Bounds on the lowest ²A₁ and ⁴A₁ levels of BeH₃⁴⁺ (triangle with a long tail, R = 1.25 bohr)

Three electrons move in the continuum around fixed nuclei: H(1), H(2) and H(3) form an equilateral triangle of side R, and Be is a distance 2R beyond H(3), on the line from the triangle's centre, where R = 1.25. In atomic units Ĥ = h₁ + h₂ + h₃ + 1/r₁₂ + 1/r₁₃ + 1/r₂₃, with h = −∇²/2 − 1/r_H(1) − 1/r_H(2) − 1/r_H(3) − 4/r_Be. Energies omit the nuclear repulsion, 3·1/1.25 + 4/2.5 + 2·4/3.637 ≈ 6.200. The point group is C2v, with H(1) at (0, 0.63, −2.20), H(2) at (0, −0.63, −2.20), H(3) at (0, 0, −1.12) and Be at (0, 0, 1.38). In each of the sectors ²A₁ (totally symmetric) and ⁴A₁, the levels are E₀ ≤ E₁ ≤ …, with each multiplet counted once. Enclose E₀.

Bounds are rounded outwards (lower ones and ρ down, upper ones up). Percentage gaps come from the printed numbers.

The simplest bound unites the centres. With the hydrogen-like g_A = −∇²/2 − 7/r_A, h = (1/7)g_H(1) + (1/7)g_H(2) + (1/7)g_H(3) + (4/7)g_Be, so dropping the repulsion and filling each g's shells gives at least −55.125 for doublets (1s² 2s) and −36.75 for quartets (1s 2s 2p). The states of h below −1.25 are counted by the eigenvalues above 1 of its Birman–Schwinger kernel. Expanding that in 2024 Sturmians, with a bound on the rest, shows that eigenvalue number 24 is at most 0.988, so there are only 23: 11×a₁ + 5×b₂ + 5×b₁ + 2×a₂. Gaussian orbitals |i⟩ approximate those, and 5×a₁ + 2×b₂ + b₁ more allow for correlation. Bounds on their residuals prove h ≥ Σ eᵢ|i⟩⟨i| − 1.25(1 − P), where P projects on all 31. These are the main ones used below, with their radius about the centre of charge, their mean inverse distance from each kind of centre (which shows where they sit) and their e:

orbital | √⟨r²⟩ | ⟨1/r_H(1)⟩ | ⟨1/r_H(3)⟩ | ⟨1/r_Be⟩ | e
1a₁ | 1.44 | 0.28 | 0.40 | 4.00 | −8.958
2a₁ | 1.70 | 0.84 | 1.20 | 0.46 | −3.637
3a₁ | 1.69 | 0.62 | 0.66 | 0.81 | −3.130
1b₂ | 1.82 | 0.29 | 0.41 | 0.99 | −2.940
1b₁ | 1.8 | 0.28 | 0.41 | 0.99 | −2.937
4a₁ | 2.4 | 0.23 | 0.31 | 1.03 | −2.766
5a₁ | 2.3 | 0.73 | 0.89 | 0.52 | −2.269
1a₂ | 2.6 | 0.30 | 0.38 | 0.46 | −1.750

Without repulsion a configuration has its bare energy, the sum of its e. Bazley's projection restores part of the repulsion: by Cauchy–Schwarz, 1/r₁₂ is at least the operator that is (Q r₁₂ Q)⁻¹ on a set Q of orbital pairs and 0 elsewhere. One use of it is to split Ĥ into pairs, as half the sum of hᵢ + hⱼ + 2/rᵢⱼ. Each term is then above −11.864 (³A₁) as a triplet and −13.838 (¹A₁) as a singlet. That gives (3/4)(−11.864 − 13.838) ≥ −19.277 for doublets, which have on average 3/2 pairs of each kind, and (3/2)(−11.864) ≥ −17.796 for quartets, whose three pairs are all triplets. With the three projected repulsions kept together, a state with an electron outside P is only known to lie above the other two electrons' bound plus that electron's −1.25. That is a ceiling on the bounds, at −15.791 − 1.25 = −17.041 for doublets and −12.209 − 1.25 = −13.459 for quartets. With all pairs in Q, the sectors with the lowest bounds are:

sector | lowest configuration | bare | configurations | E₀ ≥
²A₁ | (1a₁)² 2a₁ | −8.958 − 8.958 − 3.637 = −21.553 | 2952 | −18.697
²B₂ | (1a₁)² 1b₂ | −8.958 − 8.958 − 2.940 = −20.856 | 2568 | −17.548
²B₁ | (1a₁)² 1b₁ | −8.958 − 8.958 − 2.937 = −20.853 | 2372 | −17.385
²A₂ | (1a₁)² 1a₂ | −8.958 − 8.958 − 1.750 = −19.666 | 2028 | ceiling
⁴A₁ | 1a₁ 2a₁ 3a₁ | −8.958 − 3.637 − 3.130 = −15.725 | 1236 | −14.257
⁴B₂ | 1a₁ 2a₁ 1b₂ | −8.958 − 3.637 − 2.940 = −15.535 | 1179 | −14.014
⁴B₁ | 1a₁ 2a₁ 1b₁ | −8.958 − 3.637 − 2.937 = −15.532 | 1096 | −14.004
⁴A₂ | 1a₁ 1b₂ 1b₁ | −8.958 − 2.940 − 2.937 = −14.835 | 984 | ceiling

The next bare energies in ²A₁ are (1a₁)² 3a₁ at −21.046, (1a₁)² 4a₁ at −20.682 and (1a₁)² 5a₁ at −20.185. The next bare energies in ⁴A₁ are 1a₁ 2a₁ 4a₁ at −15.361, 1a₁ 2a₁ 5a₁ at −14.864 and 1a₁ 3a₁ 4a₁ at −14.854. With Q limited to pairs of the lowest orbitals (23 s in all), the ceiling and the first two levels' bounds are:

orbitals | ²A₁ ceiling | E₀ ≥ | E₁ ≥ | ⁴A₁ ceiling | E₀ ≥ | E₁ ≥
2 | −17.335 | −19.216 | −18.980 | −13.475 | −15.356 | −14.992
3 | −17.317 | −18.982 | −18.834 | −13.466 | −14.983 | −14.486
4 | −17.315 | −18.980 | −18.832 | −13.466 | −14.983 | −14.486
6 | −17.284 | −18.949 | −18.304 | −13.465 | −14.485 | −14.366
9 | −17.278 | −18.937 | −18.008 | −13.463 | −14.310 | −14.058
13 | −17.271 | −18.930 | −17.998 | −13.462 | −14.301 | −13.994
23 | −17.260 | −18.918 | −17.981 | −13.461 | −14.290 | −13.976
27 | −17.239 | −18.895 | −17.953 | −13.460 | −14.277 | −13.971
31 | −17.041 | −18.697 | −17.747 | −13.459 | −14.257 | −13.937

For a normalized ψ of K symmetrized correlated Gaussians, λ = ⟨Ĥ⟩ is an upper bound and r = (Ĥ − λ)ψ is the residual. If λ < ρ ≤ E₁, then (Ĥ − E₀)(Ĥ − ρ) ≥ 0, which gives Temple's E₀ ≥ λ − ‖r‖²/(ρ − λ). Even with half its kinetic energy, h is certified to stay above −19.7. So with T the electrons' kinetic energy and any s > 0, Ĥ + c ≥ (T + s)/2 for c = 59.1 + s/2. Dividing the product by Ĥ + c discounts the residual's short wavelengths, and gives the weighted bound E₀ ≥ λ − μ(ρ + c)/(ρ − λ) for a certified μ ≥ 2⟨r|(T + s)⁻¹|r⟩. Both norms are rounded up far enough to cover the rounding of λ.

²A₁ has ρ = −17.747, s = 20 and c = 69.1:

K | λ | ‖r‖² | μ | Temple's bound | weighted bound | seconds
4 | −18.281 | 75.9 | 0.199 | −160.5 | −37.419 | 0.2
8 | −18.397 | 43.5 | 0.0843 | −85.4 | −25.058 | 0.6
16 | −18.438 | 36.1 | 0.0329 | −70.7 | −20.884 | 1.6
32 | −18.453 | 18.2 | 0.00790 | −44.3 | −19.028 | 4.3
64 | −18.457 | 9.02 | 0.00175 | −31.2 | −18.584 | 16
128 | −18.4579 | 4.46 | 0.000278 | −24.74 | −18.4780 | 60
256 | −18.45810 | 2.62 | 4.88×10⁻⁵ | −22.15 | −18.46163 | 270

In the last row ρ − λ = 0.71110, so the weighted bound subtracts 4.88×10⁻⁵·51.353/0.71110 ≤ 0.00353.

⁴A₁ has ρ = −13.937, s = 20 and c = 69.1:

K | λ | ‖r‖² | μ | Temple's bound | weighted bound | seconds
4 | −14.038 | 54.7 | 0.153 | −555.7 | −97.602 | 0.2
8 | −14.127 | 39.3 | 0.0818 | −221.0 | −37.877 | 0.5
16 | −14.185 | 26.9 | 0.0500 | −122.7 | −25.307 | 1.4
32 | −14.213 | 15.3 | 0.0178 | −69.7 | −17.771 | 4.9
64 | −14.223 | 8.34 | 0.00565 | −43.4 | −15.313 | 17
128 | −14.226 | 5.18 | 0.00141 | −32.2 | −14.496 | 61
256 | −14.2268 | 2.91 | 0.000391 | −24.3 | −14.3013 | 180

In the last row ρ − λ = 0.2898, so the weighted bound subtracts 0.000391·55.163/0.2898 ≤ 0.0745.

Here are the lower bounds together. In brackets is each one's gap to the best upper bound, relative to the ionization energy (the ion's ground energy, from a separate trial function, less this level's upper bound: −15.558 + 18.458 = 2.900 for ²A₁) and the mean electron repulsion (1.403 for ⁴A₁).

method | ²A₁ | ⁴A₁
united centres | −55.125 (1264%) | −36.75 (1605%)
bare | −21.553 (107%) | −15.725 (107%)
pairs | −19.277 (28%) | −17.796 (254%)
Bazley, 31 orbitals | −18.697 (8.2%) | −14.257 (2.2%)
Temple | −22.15 (127%) | −24.3 (718%)
weighted | −18.46163 (0.12%) | −14.3013 (5.3%)
E₀ ∈ | [−18.46163, −18.45810] | [−14.257, −14.2268]

⁴A₁ − ²A₁ is in [4.20110, 4.23483], and the first row whose bound on ⁴A₁ proves that order is "bare". Adding at least 6.199 for the centres puts ²A₁ above −12.263, at least 1.834 above separated ground-state Be²⁺ + H + H⁺ + H⁺ (at most −(4 − 5/16)² − 1/2 ≤ −14.097, by a screened 1s² trial function). Adding at least 6.199 for the centres puts ⁴A₁ above −8.058, at least 0.942 above separated ground-state Be³⁺ + H + H + H⁺ (−8 − 1/2 − 1/2 = −9). The lowest doublet is ²A₁, as the same methods give ²B₂ ≥ −17.548, ²B₁ ≥ −17.385 and at least −17.041 in every other sector. The lowest quartet is ⁴A₁, as the same methods give ⁴B₂ ≥ −14.014, ⁴B₁ ≥ −14.004 and at least −13.459 in every other sector. The last trial functions have these means, which are not bounds (Σ runs over the electrons or their pairs, and equivalent centres are averaged):

state | kinetic energy | r₁₂ | Σ1/rᵢⱼ | Σ1/r_H(1) | Σ1/r_H(3) | Σ1/r_Be
²A₁ | 14.692 | 2.33 | 2.860 | 1.588 | 1.996 | 7.710
⁴A₁ | 10.443 | 2.62 | 1.403 | 1.817 | 2.172 | 5.067